Two electrons in a prolate quantum dot

Two electrons in a trap with frequencies 2, 2 and 1 have the relative Hamiltonian H = p² + ¼[4(x² + y²) + z²] + λ/r on ℝ³, in oscillator units, with λ = 20. E₁ ≤ E₂ ≤ … are its singlet levels that are odd in z, with angular momentum 3 about that axis.

Bounds, including ρ, are rounded outwards (lower ones down, upper ones up). Gaps come from the printed numbers.

At λ = 0, the levels (i + ½) + 2(j + 1), with i odd and j = 3, 5, …, begin with 9.5 at (1, 3), 11.5 at (3, 3), 13.5 at (1, 5), 13.5 at (5, 3), 15.5 at (3, 5), 15.5 at (7, 3), 17.5 at (1, 7), 17.5 at (5, 5), 17.5 at (9, 3) and 19.5 at (3, 7). The tangent 20/r ≥ 30/3.58 − 10r²/3.58³ takes 0.871788 off each squared trap frequency, leaving modes 0.35807 and 1.76868. So E₁ ≥ 15.991 from 8.37989 + 1.5 × 0.35807 + 4 × 1.76868 and E₂ ≥ 16.707 from 8.37989 + 3.5 × 0.35807 + 4 × 1.76868.

Trial functions are rᵏ Y(l, m = 3) exp(−0.35r²), with θ the angle from the z axis and |l| ≤ k ≤ D. H sends rᵏ to [l(l + 1) − k(k + 1)]rᵏ⁻² + λrᵏ⁻¹ + (1.4k + 2.1)rᵏ + (0.51 − 0.75 cos²θ)rᵏ⁺², and between l = 4, 6 and 8, cos²θ has diagonal 3/11, 13/33, 25/57 and couplings √(48/1573) and √(88/1989).

Levels rise with λ, and if Eₙ₊₁ ≥ ρ, a state with mean η < ρ and variance σ² proves Eₙ ≥ η − σ²/(ρ − η). So start from E₁₀ ≥ 19.5, and raise λ while the Ritz value of E₉ (D = 28) stays under that.
λ | Ritz values just below η | η − σ²/(ρ − η) | from here on
5.5 | 17.00, 17.25, 18.90, 19.07 | 19.4139 − (8.4×10⁻⁷)/(19.5 − 19.4139) | E₉ ≥ 19.413
6.5 | 15.87, 17.27, 17.56, 19.15 | 19.3543 − (2.2×10⁻⁵)/(19.413 − 19.3543) | E₈ ≥ 19.353
7 | 15.58, 16.04, 17.40, 17.71 | 19.27062 − (5.04×10⁻⁵)/(19.353 − 19.27062) | E₇ ≥ 19.27
12 | 15.40, 17.01, 17.72, 18.73 | 19.2294 − (1.8×10⁻⁶)/(19.27 − 19.2294) | E₆ ≥ 19.229
13.5 | 14.44, 15.86, 17.43, 18.19 | 19.1171 − (7.3×10⁻⁶)/(19.229 − 19.1171) | E₅ ≥ 19.117
16 | 15.24, 16.62, 18.13 | 18.9683 − (1.0×10⁻⁷)/(19.117 − 18.9683) | E₄ ≥ 18.968
18.5 | 16.01, 17.37 | 18.8216 − (7.7×10⁻⁷)/(18.968 − 18.8216) | E₃ ≥ 18.821

At λ = 20, take ρ = 18.821. On the lowest two Ritz vectors, each negative eigenvalue μ of H − ρ against (H − ρ)² gives one of Lehmann's lower bounds ρ + 1/μ, from E₂ down. E₁'s gap is relative to its Coulomb shift 6.95.
D | functions | E₂ | E₁ | σ² for E₁ | gap | time
6 | 4 | [16.64, 19.55] | ≤ 16.913 | 1.1 | – | 6 ms
8 | 9 | [16.71, 18.48] | [13.48, 16.60] | 0.51 | 45% | 7 ms
12 | 25 | [17.48, 17.88] | [16.431, 16.460] | 0.048 | 0.42% | 10 ms
16 | 49 | [17.784, 17.808] | [16.45313, 16.45367] | 0.0012 | 0.0078% | 20 ms
24 | 121 | [17.8055451, 17.8055497] | [16.453569034, 16.453569076] | 9.7×10⁻⁸ | 6.0×10⁻⁷% | 60 ms
For E₁ alone, ρ = 16.707 would have served too. E₁'s trial state has weights 0.4391, 0.3906, 0.1367, 0.0287, 0.0043, 0.0005 in l = 4, 6, 8, 10, 12, 14, and under 0.0001 in each other l.